Sharing out the kinetic energy in Li₂He₂H₅¹⁴⁺ as a piece of the honeycomb lattice

Nuclei 1–9, of charges 1, 1, 1, 1, 2, 1, 2, 3, 3, are fixed in the xy plane at (0,1), (0,3), (1,0), (1,4), (3,0), (3,2), (3,4), (4,1) and (4,3), with x in units of 0.25 and y in units of 0.25√3. An electron in ℝ³, at distances r₁, …, r₉ from them, has H = −½Δ − 1/r₁ − 1/r₂ − 1/r₃ − 1/r₄ − 2/r₅ − 1/r₆ − 2/r₇ − 3/r₈ − 3/r₉ in atomic units. How well do fragments of fewer than 9 nuclei bound its ground energy E from below?

Bounds are rounded outwards (lower ones down, upper ones up). Gaps, and the percentages of them closed, come from the printed bounds.

The point group C₂v makes the sites within {1,2}, {3,4}, {5,7} and {8,9} equivalent. The distances are
site | to 1,2 | to 3,4 | to 5,7 | to 6 | to 8,9
1 | 0.866 | 0.5, 1.32 | 0.866, 1.5 | 0.866 | 1, 1.32
3 | 0.5, 1.32 | 1.73 | 0.5, 1.80 | 1 | 0.866, 1.5
5 | 0.866, 1.5 | 0.5, 1.80 | 1.73 | 0.866 | 0.5, 1.32
6 | 0.866 (×2) | 1 (×2) | 0.866 (×2) | – | 0.5 (×2)
8 | 1, 1.32 | 0.866, 1.5 | 0.5, 1.32 | 0.5 | 0.866

If H is an average of Hamiltonians with charges on fewer sites, E is at least the average of their ground energies, since H's ground state is a trial state for each of these fragments. If each fragment's weight is shared among its images under C₂v, it's enough to match the total charges 2 on {1,2}, 2 on {3,4}, 4 on {5,7}, 1 on {6} and 6 on {8,9}. Single atoms do best with charge 15 each and the weights 2/15, 2/15, 4/15, 1/15 and 2/5, which gives E ≥ −112.5. For more sites, a search with linear programs picks weights, and charges in steps of 1. Beyond pairs it skips some sets of sites, favouring the most spread out. Pairs are certified in spheroidal coordinates, larger fragments by Birman–Schwinger.

With nearest-neighbour pairs:
−½Δ − 8/r₁ − 8/r₃ (sites 0.5 apart) ≥ −50.95, weight 1/4
−½Δ − 6/r₅ − 8/r₈ (sites 0.5 apart) ≥ −44.64, weight 1/4
−½Δ − 7/r₅ − 8/r₈ ≥ −47.23, weight 5/14
−½Δ − 7/r₆ − 8/r₈ (sites 0.5 apart) ≥ −47.23, weight 1/7
The charges add up: (1/4)(8) = 2 on {1,2}; (1/4)(8) = 2 on {3,4}; (1/4)(6) + (5/14)(7) = 4 on {5,7}; (1/7)(7) = 1 on {6}; (1/4)(8) + (5/14)(8) + (1/7)(8) = 6 on {8,9}. So E ≥ −(1/4)(50.95) − (1/4)(44.64) − (5/14)(47.23) − (1/7)(47.23) ≥ −47.52.

With all pairs:
−½Δ − 8/r₁ − 8/r₉ (sites 1.32 apart) ≥ −38.08, weight 1/4
−½Δ − 8/r₃ − 8/r₆ (sites 1 apart) ≥ −40.17, weight 1/8
−½Δ − 7/r₃ − 7/r₉ (sites 1.5 apart) ≥ −29.19, weight 1/7
−½Δ − 7/r₅ − 7/r₇ (sites 1.73 apart) ≥ −28.55, weight 1/14
−½Δ − 7/r₅ − 7/r₉ (sites 1.32 apart) ≥ −29.84, weight 2/7
−½Δ − 8/r₅ − 8/r₉ ≥ −38.08, weight 1/8
The charges add up: (1/4)(8) = 2 on {1,2}; (1/8)(8) + (1/7)(7) = 2 on {3,4}; (1/14)(14) + (2/7)(7) + (1/8)(8) = 4 on {5,7}; (1/8)(8) = 1 on {6}; (1/4)(8) + (1/7)(7) + (2/7)(7) + (1/8)(8) = 6 on {8,9}. So E ≥ −(1/4)(38.08) − (1/8)(40.17) − (1/7)(29.19) − (1/14)(28.55) − (2/7)(29.84) − (1/8)(38.08) ≥ −34.04.

With triples:
−½Δ − 5/r₁ − 5/r₇ − 5/r₈ (sites 1.5, 1, 1.32 apart) ≥ −21.94, weight 18/55
−½Δ − 5/r₁ − 5/r₈ − 5/r₉ (sites 1, 1.32, 0.866 apart) ≥ −24.06, weight 4/55
−½Δ − 5/r₃ − 4/r₈ − 5/r₉ (sites 0.866, 1.5, 0.866 apart) ≥ −21.44, weight 2/11
−½Δ − 6/r₃ − 5/r₈ − 6/r₉ ≥ −28.54, weight 2/11
−½Δ − 5/r₅ − 4/r₆ − 5/r₇ (sites 0.866, 1.73, 0.866 apart) ≥ −20.99, weight 2/11
−½Δ − 5/r₅ − 5/r₆ − 5/r₇ ≥ −24.38, weight 3/55
The charges add up: (18/55)(5) + (4/55)(5) = 2 on {1,2}; (2/11)(5) + (2/11)(6) = 2 on {3,4}; (18/55)(5) + (2/11)(10) + (3/55)(10) = 4 on {5,7}; (2/11)(4) + (3/55)(5) = 1 on {6}; (18/55)(5) + (4/55)(10) + (2/11)(9) + (2/11)(11) = 6 on {8,9}. So E ≥ −(18/55)(21.94) − (4/55)(24.06) − (2/11)(21.44) − (2/11)(28.54) − (2/11)(20.99) − (3/55)(24.38) ≥ −23.17.

With quadruples:
−½Δ − 1/r₁ − 2/r₂ − 5/r₅ − 5/r₉ (sites 0.866, 0.866, 1.32, 1.5, 1, 1.32 apart) ≥ −19.37, weight 3/10
−½Δ − 4/r₁ − 2/r₄ − 5/r₈ − 5/r₉ (sites 1.32, 1, 1.32, 1.5, 0.866, 0.866 apart) ≥ −24.79, weight 9/40
−½Δ − 4/r₁ − 3/r₄ − 5/r₈ − 5/r₉ ≥ −25.75, weight 1/20
−½Δ − 4/r₃ − 4/r₄ − 5/r₈ − 5/r₉ (sites 1.73, 0.866, 1.5, 1.5, 0.866, 0.866 apart) ≥ −26.63, weight 7/40
−½Δ − 5/r₅ − 4/r₆ − 5/r₇ (sites 0.866, 1.73, 0.866 apart) ≥ −20.99, weight 1/4
The charges add up: (3/10)(3) + (9/40)(4) + (1/20)(4) = 2 on {1,2}; (9/40)(2) + (1/20)(3) + (7/40)(8) = 2 on {3,4}; (3/10)(5) + (1/4)(10) = 4 on {5,7}; (1/4)(4) = 1 on {6}; (3/10)(5) + (9/40)(10) + (1/20)(10) + (7/40)(10) = 6 on {8,9}. So E ≥ −(3/10)(19.37) − (9/40)(24.79) − (1/20)(25.75) − (7/40)(26.63) − (1/4)(20.99) ≥ −22.59.

All 9 nuclei together, with 10 Sturmian shells each, give −19.954 ≤ E ≤ −19.855 in 1.6 s. Gaps are measured from −19.855.
fragments | site sets tried | lower | gap/(−E) | previous gap closed | added time
atoms | 5 | −112.5 | 467% | – | –
nearest-neighbour pairs | 4 | −47.52 | 139% | 70% | 0.1 s
all pairs | 20 | −34.04 | 71% | 49% | 0.3 s
triples | 16 | −23.17 | 17% | 77% | 18 s
quadruples | 12 | −22.59 | 14% | 17% | 29 s

By weight, the chosen pairs are 1.34 apart, against 1.05 over all 36 pairs. Searching again without one pair and its equivalents takes −34.04 to −34.39 for {5,9}, −34.31 for {1,9}, −34.13 for {3,9}, −34.13 for {3,6} and −34.08 for {5,7}. The pair bound lets each fragment choose its own state, with these uncertified moments:
state | ⟨−½Δ⟩ | ⟨1/r⟩ at 1,2 | ⟨1/r⟩ at 3,4 | ⟨1/r⟩ at 5,7 | ⟨1/r⟩ at 6 | ⟨1/r⟩ at 8,9
{1,9}, charges 8, 8 | 31.9 | 4.37 | – | – | – | 4.37
{3,6}, charges 8, 8 | 31.1 | – | 4.46 | – | 4.46 | –
{3,9}, charges 7, 7 | 24.4 | – | 3.83 | – | – | 3.83
{5,7}, charges 7, 7 | 24.5 | – | – | 3.79 | – | –
{5,9}, charges 7, 7 | 24.2 | – | – | 3.86 | – | 3.86
{5,9}, charges 8, 8 | 31.9 | – | – | 4.37 | – | 4.37
all 9 | 5.3 | 0.999 | 0.992 | 1.35 | 2.34 | 2.25
On average they pay 28.0 of kinetic energy for 62.0 of attraction, where the real state pays 5.3 for 25.2.